Weighted clusters for the spin-1/2 Heisenberg model on the bilayer square-kagome lattice, J = (1, 0.8, −0.2, 0.5)

Spins 1/2 sit on the infinite bilayer square-kagome lattice. Its 2D cell has twelve sites (A1 to A4, B1 to B8), and B4(0,1) is B4 shifted by (0,1) cells. Each cell's 30 bonds form four symmetry classes:
class 1, J₁ = 1: A1–B1, A1–B2, A1–B4(0,1), A1–B5(0,1), A2–B3, A2–B6(0,1), A2–B7, A2–B8(0,1), A3–B1, A3–B2(−1,0), A3–B4, A3–B5(−1,0), A4–B3(−1,0), A4–B6, A4–B7, A4–B8(−1,0) (in a layer, making separate nets)
class 2, J₂ = 0.8: B1–B2, B1–B4, B2–B5, B3–B7, B3–B8, B4–B5, B6–B7, B6–B8 (in a layer, making squares)
class 3, J₃ = −0.2: A1–A2, A3–A4 (rungs, making dimers)
class 4, J₄ = 0.5: B1–B7, B2–B3, B4–B6, B5–B8 (rungs, making dimers)
H = Σ J Sᵢ·Sⱼ counts each bond once, with ħ = 1. Bound the ground-state energy per site, e.

Bounds are rounded outwards (lower ones down, upper ones up). Unless stated otherwise, gaps and percentages come from the printed numbers.

Let c₁, c₂, c₃, c₄ be the means of ⟨S·S⟩ over each class. Then e = (4/3)c₁ + (8/15)c₂ − (1/30)c₃ + (1/6)c₄. Adding angular momenta shows −c₃ ≥ −1/4 on a bond, c₁ + c₄ ≥ −1 on a two-arm star (B1, A1, B7), 2c₁ + c₄ ≥ −5/4 on a three-arm star (B1, A1, A3, B7) and 2c₁ + c₂ ≥ −3/4 on a triangle (A1, B1, B2). Multiplying by 1/30, 1/15, 0.1 and 8/15 and summing gives e ≥ −0.6000.

Any state bounds e from above. These repeat a unit along the given cell vectors, perhaps with commuting or disjoint gates on top, so that interval arithmetic can evaluate them on the infinite lattice.
optimized unit | repeated by | e ≤
twelve unentangled spins | (1,0) (0,1) | −0.2708
twelve spins with 30 commuting gates exp(−iθSᶻSᶻ), one a bond, in local axes | (1,0) (0,1) | −0.3954
one 12-site cluster | (1,0) (0,1) | −0.4000
one 12-site cluster joined by one 4-site, two 3-site and one 2-site gate | (1,0) (0,1) | −0.4151

For Anderson's cluster bound, spread one cell's total couplings, 16 for c₁, 6.4 for c₂, −0.4 for c₃ and 2 for c₄, over the matching terms in a cluster, to make an operator W. Averaged over its symmetry copies, ⟨W⟩ = 12e in the ground state, so e ≥ λ/12 for its lowest eigenvalue λ. The weights can be tuned, and other terms added with weights that cancel over equivalent places, since neither changes that average. These are six of 50 clusters tried with tuned weights, each the best trade-off of bound and simplicity in its size range, except IV, picked as a weaker contrast:
I, A1 with its five neighbours and one further site: A1, B1, B2, B4(0,1), B5(0,1), A2, B3
II, a class-1 bond with its seven neighbours: A1, B1, B2, A2, B7, B4, A3, B4(0,1), B5(0,1)
III, a class-1 bond with its seven neighbours and two further sites: A1, B1, B2, A2, B7, B4, A3, B4(0,1), B5(0,1), B6, A4
IV, a square with eight of its ten neighbours: B1, B2, B3, B7, B4, B5, B6, B8, A3, A4, A3(1,0), A4(1,0)
V, a class-1 bond with its seven neighbours and four further sites: A1, B1, B2, A2, B7, B4, A3, B4(0,1), B5(0,1), B3, B6, A4, B8(0,1)
VI, A1 with its five neighbours and ten further sites: A1, A2, B1, B2, B4(0,1), B5(0,1), B4, B5, B1(0,1), B2(0,1), A1(0,1), A1(0,−1), B3, B7, B6(0,1), B8(0,1)

The table has certified lower bounds on e, with the number of free weights in brackets. The gap is from a row's best bound to the best trial state's energy, relative to that energy's magnitude, 0.4151.
cluster | sites | bonds by class | equal weights | tuned weights | added pair terms | added four-site terms | gap | seconds
I | 7 | 5+2+1+1 | −0.6261 | −0.5324 (5) | −0.5188 (11) | −0.5151 (41) | 24% | 0.1
II | 9 | 7+3+1+1 | −0.5994 | −0.4991 (8) | −0.4883 (17) | −0.4841 (67) | 17% | 0.7
III | 11 | 9+4+2+2 | −0.5712 | −0.4903 (13) | −0.4835 (31) | not run | 16% | 0.8
IV | 12 | 8+8+2+4 | −0.7130 | −0.5798 (1) | −0.5795 (2) | −0.5679 (18) | 37% | 0.8
V | 13 | 11+5+2+4 | −0.5438 | −0.4845 (18) | −0.4800 (54) | not run | 16% | 6
VI | 16 | 12+10+1+4 | −0.5997 | −0.5061 (5) | −0.5018 (11) | not run | 21% | 16
On V, tuned weights close 46% of the gap from −0.5438 and added pair terms 3.5%. The 11 sites of III beat the 12 of IV by 0.0844.

Number the sites of III from 1 to 11. Each row's terms share its weight evenly.
for | terms | equal weight | mean in a ground state of that W | tuned weight
c₁ | 1–2 | 16/9 | −0.087 | 4.134
c₁ | 1–3 | 16/9 | −0.736 | 2.719
c₁ | 1–8 | 16/9 | 0.000 | 2.175
c₁ | 1–9 | 16/9 | 0.000 | 2.175
c₁ | 2–7 | 16/9 | −0.585 | 2.299
c₁ | 4–5 | 16/9 | −0.659 | 0.141
c₁ | 5–11 | 16/9 | −0.144 | 0.658
c₁ | 6–7 | 16/9 | −0.321 | 1.271
c₁ | 10–11 | 16/9 | −0.578 | 0.428
c₂ | 2–3 | 1.6 | 0.074 | 2.622
c₂ | 2–6 | 1.6 | 0.164 | 2.023
c₂ | 5–10 | 1.6 | 0.029 | 0.528
c₂ | 8–9 | 1.6 | −0.750 | 1.227
c₃ | 1–4 | −0.2 | −0.003 | 0.009
c₃ | 7–11 | −0.2 | −0.109 | −0.409
c₄ | 2–5 | 1 | −0.200 | 1.753
c₄ | 6–10 | 1 | −0.373 | 0.247
Equal weights let c₁ be −0.736 on 1–3 but 0.000 on the equivalent 1–9. Tuning gives these two terms the weights 2.7 and 2.2, and both means become −0.276 in a mixture of the tuned W's lowest states. For total Sᶻ = 1/2, 3/2, 5/2, 7/2, 9/2, W's lowest levels are −5.8827, −5.8769, −5.7375, −4.9603, −2.5053, and no other sector goes below the least of them. With these rounded weights, interval Cholesky factorization proves W ≥ −5.8827, so e ≥ −0.4903.

That optimum still tells apart operators that the lattice makes equivalent. Added terms equalize the sets (a), (b) and (c) in turn, each the best of up to four tried, using eleven of the 18 further free weights.
set | added terms | mean just before its turn | weight
(a) | S·S on 1–5 | 0.102 | 0.722
(a) | S·S on 2–4 | 0.138 | −0.143
(a) | S·S on 2–11 | 0.078 | −0.167
(a) | S·S on 3–4 | −0.172 | −0.184
(a) | S·S on 4–8 | −0.018 | −0.026
(a) | S·S on 4–9 | −0.018 | −0.026
(a) | S·S on 5–7 | 0.112 | 0.095
(a) | S·S on 6–11 | −0.016 | −0.141
(a) | S·S on 7–10 | 0.004 | −0.13
(b) | S·S on 1–11 | −0.004 | 0.213
(b) | S·S on 4–7 | −0.154 | −0.213
(c) | S·S on 1–10 | −0.036 | 0.141
(c) | S·S on 3–11 | −0.116 | −0.037
(c) | S·S on 4–6 | −0.156 | −0.104
The 17 earlier weights are now 4.361, 2.819, 2.202, 2.202, 2.226, 0.308, 0.476, 1.101, 0.305, 2.737, 1.996, 0.441, 1.226, −0.095, −0.305, 1.954, 0.046. With this rounding, W ≥ −5.8158, so e ≥ −0.4847, a gain of 0.0056. With unrounded weights, the three steps bring 67%, 21% and 12% of the gain. The table's −0.4835 comes from a separate certificate, with all 31 free weights tuned to seven decimals.

The best lower bound is the table's entry for V with added pair terms, whose certificate isn't printed. So −0.4800 ≤ e ≤ −0.4151, which is 0.1443 to 0.2092 below the unentangled state's −0.2708. Diagonalizing 12 sites with periods (1,0) (0,1) gives an uncertified −0.4802, which the lower bound rules out for the infinite lattice.
uncertified mean | optimum of cluster V | best trial state | difference × coefficient in e
c₁ | −0.2817 | −0.2441 | 0.0501
c₂ | −0.0953 | −0.0629 | 0.0173
c₃ | −0.0873 | −0.1307 | 0.0014
c₄ | −0.3393 | −0.3626 | −0.0039
The last column adds up to 0.0649, which is cluster V's gap.

Retuning cluster V, without added terms, at other values of J₄ gives these bounds, beside its uncertified means:
J₄ | e ≥ | c₁ | c₂ | c₃ | c₄
−0.1 | −0.4563 | −0.25 | −0.22 | 0.13 | 0.10
0.1 | −0.4545 | −0.25 | −0.22 | 0.09 | −0.09
0.3 | −0.4651 | −0.26 | −0.17 | 0.01 | −0.23
0.7 | −0.5106 | −0.29 | −0.06 | −0.12 | −0.42
0.9 | −0.5398 | −0.29 | −0.04 | −0.16 | −0.46
1.3 | −0.6040 | −0.28 | −0.03 | −0.21 | −0.50
Used as a trial state at another J₄, the original ground state has energy e + ((1/3)c₄)(J₄ − 0.5), which can't be below that row's bound. Since e ≤ −0.4151, J₄ = 1.3 gives c₄ ≥ (−0.6040 + 0.4151)/(4/15) ≥ −0.709 and J₄ = −0.1 gives c₄ ≤ (−0.4563 + 0.4151)/(−0.2) ≤ 0.206.